Extinction rate of an epidemic with a latent stage

Each site of an infinite chain is empty (0) or holds a particle (exposed, E, or infectious, I). Strings of adjacent sites change as follows:
I → 0 at rate 1
E → I at rate 2
I0 → IE and 0I → EI at rate 0.75 each
E → 0 at rate 0.75
II → 00 at rate 0.5
Bound the gap α above the empty state: the supremum of the rates at which the mean particle number decays exponentially from every finite start.

Bounds are rounded outwards (lower ones down, upper ones up). The percentage width comes from the printed bounds.

Let [w] count the occurrences of a pattern w, with * for any site, and let a prime denote the expected rate of change. Empty sites can be eliminated, as in [E0] = [E] − [EE] − [EI]. Then
[E]′ = −2.75[E] + 1.5[I] − 0.75[EI] − 0.75[IE] − 1.5[II]
[I]′ = 2[E] − [I] − [II]
[EE]′ = −5.5[EE] + 0.75[E*I] − 0.75[EEI] − 0.75[EII] + 0.75[I*E] − 0.75[IEE] − 0.75[IIE]
[EI]′ = 0.75[I] + 2[EE] − 4.5[EI] − 0.75[II] − 0.5[EII] + 0.75[I*I] − 0.75[IEI] − 0.75[III]
[IE]′ = 0.75[I] + 2[EE] − 4.5[IE] − 0.75[II] + 0.75[I*I] − 0.75[IEI] − 0.5[IIE] − 0.75[III]
[II]′ = 2[EI] + 2[IE] − 2.5[II] − [III]

Lower bounds. These equations need not close. It is enough to find a combination F, at least a multiple of the particle number, with F′ ≤ −γF in every finite configuration; then α ≥ γ.
- F = 71[E] + 100[I] has F′ = 4.75[E] + 6.5[I] − 53.25[EI] − 53.25[IE] − 206.5[II]. On the configurations E, I, EE, EI, IE, II, −F′/F is −0.07, −0.07, −0.07, 0.25, 0.25, 0.97. In general −F′ + 0.07F = 0.22[E] + 0.5[I] + 53.25[EI] + 53.25[IE] + 206.5[II] ≥ 0, which does not show decay.
- F = 83[E] + 100[I] − 31[EE] − 40[EI] − 40[IE] − 52[II] = 52[E] + 48[I] + 31[0E] + 43[0I] + 3[EI] + 9[I0] has F′ = −28.25[E] − 35.5[I] + 10.5[EE] + 13.75[EI] + 13.75[IE] − 34.5[II] − 23.25[E*I] + 23.25[EEI] + 43.25[EII] − 23.25[I*E] − 60[I*I] + 23.25[IEE] + 60[IEI] + 43.25[IIE] + 112[III]. On the configurations E, I, EE, EI, IE, II, −F′/F is 0.34, 0.36, 0.34, 0.35, 0.35, 0.71. In general −F′ − 0.34F = 1.23[I] + 0.03[0E] + 0.15[0I] + 0.07[EE] + 0.12[I0] + 0.45[II] + 32[0II] + 23.25[E0I] + 12[EII] + 23.25[I0E] + 60[I0I] + 20[II0] ≥ 0, so α ≥ 0.34.

Upper bounds. Ending the process once its particles span more than 2 sites only speeds the decay. The shapes E, I, EE, EI, IE, II then have the generator G = [[−2.75,2,0,0,0,0], [0,−2.5,0,0.75,0.75,0], [1.5,0,−5.5,2,2,0], [1,0.75,0,−4.5,0,2], [1,0.75,0,0,−4.5,2], [0,2,0,0,0,−4]]. The vector f = (51, 43, 54, 41, 41, 29) has −Gf = (54.25, 46, 56.5, 43.25, 43.25, 30) ≤ 1.07f, so α ≤ 1.07. Widths 1, 2, 3, 5, 7 with f optimized give 2.50, 1.07, 0.689, 0.512, 0.478 (the last in 2 s).

An F with F′ ≥ −γF likewise gives α ≤ γ. Linear programs over the patterns up to each length, verified in integers, give:
length | α ≥ | α ≤ | seconds
1 | fails (≈ −0.066) | 2.00 | 0.2
2 | 0.353 | 0.850 | 0.2
3 | 0.453 | 0.583 | 0.3
4 | 0.465 | 0.511 | 0.7
5 | 0.466 | 0.487 | 11

So 0.466 ≤ α ≤ 0.478, a width of 2.5% of the upper bound. Of the lengths tried, 2 is the first to prove exponential extinction.